Bounds on the spin states of a triangle of two-orbital ions with two electrons

The cluster has six orbitals and two electrons, with model parameters in eV:
- ions A and C: orbitals a and b at ε = 0; U = 2, J = 0.3
- ion B: orbitals a and b at ε = 0; U = 2, J = 0.3
Each atom has Σ εᵢnᵢ + U Σ nᵢ↑nᵢ↓, plus Kanamori's (U − 5J/2)nᵢnⱼ − 2J Sᵢ·Sⱼ + J(c†ᵢ↑c†ᵢ↓cⱼ↓cⱼ↑ + h.c.) for each pair of its orbitals. The hopping −t Σσ (c†ᵢσ cⱼσ + h.c.) has t = 0.2 for A(a)–B(a), B(a)–C(a) and A(a)–C(a); t = 0.1 for A(b)–B(b), B(b)–C(b) and A(b)–C(b).

E(S) is this finite model's lowest energy with total spin S. Which spin is lowest, and how much of the Hilbert space does a proof need?

Bounds are rounded outwards (lower ones down, upper ones up, after a tiny safety margin that can shift even round values). Differences and percentages come from the printed numbers.

Write n(s) for an atom with n electrons and spin s. The atomic multiplets used below are
- A and C: 0(0) at 0; 1(1/2) at 0; 2(1) at 1.1; 2(0) at 1.7 and 2.3
- B: 0(0) at 0; 1(1/2) at 0

Sort the states of spin S into classes by the multiplet on each atom, merging classes that differ by a symmetry of the bond pattern. If a state's parts have lengths xₖ, then ⟨H⟩ ≥ Σ fₖxₖ² − 2Σ τₖₗxₖxₗ, where fₖ is class k's atomic energy and τₖₗ, for l < k, is the norm of the hopping between two classes. So this comparison matrix's lowest eigenvalue bounds E(S) from below. H also conserves the parity of the electron count in each of {A(a), B(a), C(a)} and {A(b), B(b), C(b)}, so each parity sector can have its own matrix, and E(S) is at least the least of their bounds. Numerically a lowest state lies in (even, even) for S = 0 and (odd, odd) for S = 1. There the matrix has three classes for S = 0 and two classes for S = 1. Hopping within a class lowers f by the amount shown.

class | A B C | f | τ to earlier rows, S = 0 | τ to earlier rows, S = 1 | x² at the bound, S = 0 | true weight
1 | 1(1/2) 1(1/2) 0(0) | 0 | 0.400 within | 0.300 within | 0.940 | 0.950
2 | 2(1) 0(0) 0(0) | 1.1 | no such state | 0.424 to 1 | – | –
3 | 2(0) 0(0) 0(0) | 1.7 | 0.447 to 1 | no such state | 0.037 | 0.031
4 | 2(0) 0(0) 0(0) | 2.3 | 0.447 to 1 | no such state | 0.023 | 0.019

With their entries unrounded, the matrices' lowest eigenvalues are at least −0.5586 and −0.4186. Next, keep all states below a cut in f. Alone they give an upper bound. Keeping their coupling to the rest, whose own block is replaced by floors from its comparison matrix, gives a lower bound. For S = 0 the cut keeps 12 of 21 states. The last row is a verified diagonalization, and the others took 0.03 s in all.

method | E(0) | E(1)
classes by charge alone | ≥ −0.543 | ≥ −0.419
classes by multiplet | ≥ −0.559 | ≥ −0.419
classes by multiplet and parity | ≥ −0.559 | ≥ −0.419
cut at 1 eV | [−0.529, −0.399] | [−0.419, −0.299]
all states | [−0.5286, −0.5285] | [−0.4186, −0.4185]

For S = 0 the multiplet bound in the sector shown misses the last row's upper end by 0.0301 eV, or 5.7% of |E(0)|, which measures the gain from hopping. Making the true state's couplings between classes all negative changes nothing, so the slack comes from its parts not attaining the norms and floors. Finer classes needn't help: for S = 0, splitting the charge classes by multiplet lowers the bound. The ground state is a singlet, and the triplet is 109.9 to 110.1 meV higher. Given its upper bound, the rows down to classes by charge alone already exclude the other spin shown.

With every hopping scaled, the bound by multiplet and parity and a numerical eigenvector give these brackets.

factor | E(0) | E(1) | width/|E(0)|
0.25 | [−0.1121, −0.1096] | [−0.08450, −0.08449] | 2.3%
0.5 | [−0.2454, −0.2364] | [−0.18502, −0.18501] | 3.8%
1.5 | [−0.913, −0.855] | [−0.67781, −0.67780] | 6.8%
2 | [−1.291, −1.203] | [−0.95105, −0.95104] | 7.3%